Handy–Bessis bounds for a superconducting island with Josephson energy −5 cos φ − 0.2 cos 2φ − 2 sin 2φ

A superconducting island has H = 4n² + V in units of its charging energy e²/2C, with V = −5 cos φ − 0.2 cos 2φ − 2 sin 2φ. The phase φ has period 2π, and n = −i d/dφ counts Cooper pairs, with no cut-off. V has a local minimum of −6.19 at φ ≈ 0.450; a local maximum of 5.96 at φ ≈ 2.63. Bound the lowest level, E₀.

Bounds, including derived ones, are rounded outwards (lower ones down, upper ones up). Widths come from the printed numbers.

The lowest state has no node, so cₜ = ∫ψ cos tφ dφ and sₜ = ∫ψ sin tφ dφ are the moments of a positive measure. For a test function h, (H − E)h = R with
  R = −4h″ + (−5 cos φ − 0.2 cos 2φ − 2 sin 2φ − E)h.
At E = E₀, ∫Rψ dφ = 0. Taking h = cos tφ and sin tφ gives
  −0.1cₜ₊₂ − 2.5cₜ₊₁ + [4t² − E]cₜ − 2.5cₜ₋₁ − 0.1cₜ₋₂ − sₜ₊₂ + sₜ₋₂ = 0
  cₜ₊₂ − cₜ₋₂ − 0.1sₜ₊₂ − 2.5sₜ₊₁ + [4t² − E]sₜ − 2.5sₜ₋₁ − 0.1sₜ₋₂ = 0
With c₀ = 1, in terms of E, c₁, s₁ and c₂,
  s₂ = −0.5E − 2.5c₁ − 0.1c₂
  s₃ = (−500 + 25E + 885c₁ − 200Ec₁ − 118s₁ − 20Es₁ − 495c₂)/202
  c₃ = (−25 − 125E − 486c₁ − 10Ec₁ − 420s₁ + 100Es₁ − 50c₂)/101
  s₄ = (20960 + 45715E + 1010E² + 89575c₁ + 15050Ec₁ + 207900s₁ − 49500Es₁ + 357343c₂ − 19998Ec₂)/20402
  c₄ = (−51876 + 87050E − 5050E² + 524250c₁ − 50000Ec₁ + 21000s₁ − 5000Es₁ − 28305c₂ − 2020Ec₂)/10201

Their Toeplitz matrix must be positive. Where that fails, some h has R > 0, which the integral above forbids at E₀. At E = −3.4,
  h = 17 + 10 cos φ + 3 sin φ + cos 2φ + 3 sin 2φ
  h″ = −10 cos φ − 3 sin φ − 4 cos 2φ − 12 sin 2φ
  R = 29.7 − 17.5 cos φ + 5 sin φ − 9 cos 2φ + 16.7 sin 2φ − 0.5 cos 3φ − 17.8 sin 3φ + 2.9 cos 4φ − 1.3 sin 4φ
R is positive, with minimum 2.0 at φ ≈ 0.278. As h > 0 too, the local energy E + R/h exceeds E, and E₀ > −3.4 (Barta).
At E = −2.4,
  h = 532 + 465 cos φ + 98 sin φ + 70 cos 2φ + 74 sin 2φ + 3 cos 3φ + 17 sin 3φ − cos 4φ + 2 sin 4φ
  h″ = −465 cos φ − 98 sin φ − 280 cos 2φ − 296 sin 2φ − 27 cos 3φ − 153 sin 3φ + 16 cos 4φ − 32 sin 4φ
  R = 33.3 − 20.8 cos φ − 11.7 sin φ + 9.7 cos 2φ + 8.9 sin 2φ − 5.8 cos 3φ − 12 sin 3φ − 6.9 cos 4φ + 12.9 sin 4φ + 19.2 cos 5φ − 9.7 sin 5φ + 2.1 cos 6φ + 0.8 sin 6φ
R is positive, with minimum 0.64 at φ ≈ 1.71. Also h > 0, so E₀ > −2.4.
At E = −1,
  h = −5 − 7 cos φ − sin φ − cos 2φ − sin 2φ
  h″ = 7 cos φ + sin φ + 4 cos 2φ + 4 sin 2φ
  R = 13.6 − 5.8 cos φ + 4.4 sin φ + 1.5 cos 2φ − 4.5 sin 2φ + 2.2 cos 3φ + 9.6 sin 3φ − 0.9 cos 4φ + 1.1 sin 4φ
R is positive, with minimum 0.92 at φ ≈ −0.527. Here h changes sign at φ ≈ −2.52 and 2.29. Kept only where h < 0, so that hR < 0, the test function is a trial state of energy below E, so E₀ < −1.
At E = −2.33,
  h = −520 − 470 cos φ − 102 sin φ − 70 cos 2φ − 73 sin 2φ − 3 cos 3φ − 17 sin 3φ + cos 4φ − 2 sin 4φ
  h″ = 470 cos φ + 102 sin φ + 280 cos 2φ + 292 sin 2φ + 27 cos 3φ + 153 sin 3φ − 16 cos 4φ + 32 sin 4φ
  R = 43.4 − 33.8 cos φ − 4.66 sin φ + 5.3 cos 2φ + 0.61 sin 2φ + 2.51 cos 3φ + 16.09 sin 3φ + 7.83 cos 4φ − 12.86 sin 4φ − 19.2 cos 5φ + 9.7 sin 5φ − 2.1 cos 6φ − 0.8 sin 6φ
R is positive, with minimum 2.3 at φ ≈ −0.0857. Here h < 0, so the local energy E + R/h is below E, and E₀ < −2.33.
The table has the best bounds found as more moments are used, each with an exactly checked h. Diagonalization guides the search for E. The interval's width is relative to the first excitation energy, E₁ − E₀ ≈ 5.80.

moments up to | matrix size | E₀ | width | seconds
harmonic 2 | 3 | [−6.3, 6.0] | 2.1 | 0.03
harmonic 4 | 5 | [−3.1, −1.3] | 0.31 | 0.03
harmonic 6 | 7 | [−2.393, −2.343] | 0.0086 | 0.05
harmonic 8 | 9 | [−2.36854, −2.36799] | 9.5×10⁻⁵ | 0.08
harmonic 10 | 11 | [−2.3682633, −2.3682603] | 5.2×10⁻⁷ | 0.1
harmonic 12 | 13 | [−2.36826180, −2.36826179] | 1.7×10⁻⁹ | 0.2

Perturbation theory about the free island multiplies its lowest state by 1 + h₁ + h₂ + …, with
  h₁ = (100 cos φ + cos 2φ + 10 sin 2φ)/80
  h₂ = (18000 cos φ + 180000 sin φ + 90000 cos 2φ + 2000 cos 3φ + 20000 sin 3φ − 891 cos 4φ + 180 sin 4φ)/460800
Its partial sums, of the terms as rounded, compare with the best bounds on E₀ as follows.

order | energy term | sum | (sum − nearer bound)/(E₁ − E₀)
0 and 1 | 0 | 0 | 0.41
2 | −2601/800 ≈ −3.251 | −3.251 | −0.15
3 | −15/128 ≈ −0.117 | −3.368 | −0.17
4 | ≈ 1.918 | −1.450 | 0.16
5 | ≈ 0.228 | −1.222 | 0.20
6 | ≈ −2.438 | −3.660 | −0.22

Let E* be the lowest level for V = −5 cos φ − 0.2 cos 2φ − sin 2φ. With test functions h,
  R = −4h″ + (−5 cos φ − 0.2 cos 2φ − sin 2φ − E)h
  −0.1cₜ₊₂ − 2.5cₜ₊₁ + [4t² − E]cₜ − 2.5cₜ₋₁ − 0.1cₜ₋₂ − 0.5sₜ₊₂ + 0.5sₜ₋₂ = 0
  0.5cₜ₊₂ − 0.5cₜ₋₂ − 0.1sₜ₊₂ − 2.5sₜ₊₁ + [4t² − E]sₜ − 2.5sₜ₋₁ − 0.1sₜ₋₂ = 0
  s₂ = −E − 5c₁ − 0.2c₂
  s₃ = (−125 + 25E + 315c₁ − 50Ec₁ + 16s₁ − 10Es₁ − 120c₂)/26
  c₃ = (−25 − 125E − 561c₁ − 10Ec₁ − 210s₁ + 50Es₁ − 50c₂)/26
At E = −2.9,
  h = 10 + 7 cos φ + sin φ + cos 2φ + sin 2φ
  h″ = −7 cos φ − sin φ − 4 cos 2φ − 4 sin 2φ
  R = 10.9 − 5.4 cos φ + sin φ − 0.6 cos 2φ + 6.4 sin 2φ − 2.7 cos 3φ − 6.1 sin 3φ + 0.4 cos 4φ − 0.6 sin 4φ
R is positive, with minimum 1.9 at φ ≈ 0.181. Also h > 0, so E* > −2.9.
At E = −1.5,
  h = −6 − 7 cos φ − cos 2φ − 0.6 sin 2φ
  h″ = 7 cos φ + 4 cos 2φ + 2.4 sin 2φ
  R = 8.9 − 5.3 cos φ + 5 sin φ + 1.2 cos 2φ − 4.5 sin 2φ + 3.2 cos 3φ + 5 sin 3φ − 0.2 cos 4φ + 0.56 sin 4φ
R is positive, with minimum 0.33 at φ ≈ −0.690. Here h changes sign at φ ≈ 2.56 and π, so E* < −1.5.
Moments up to harmonic 12 put E* in [−2.24188261, −2.24188260], and E* − E₀ in [0.12637918, 0.12637920].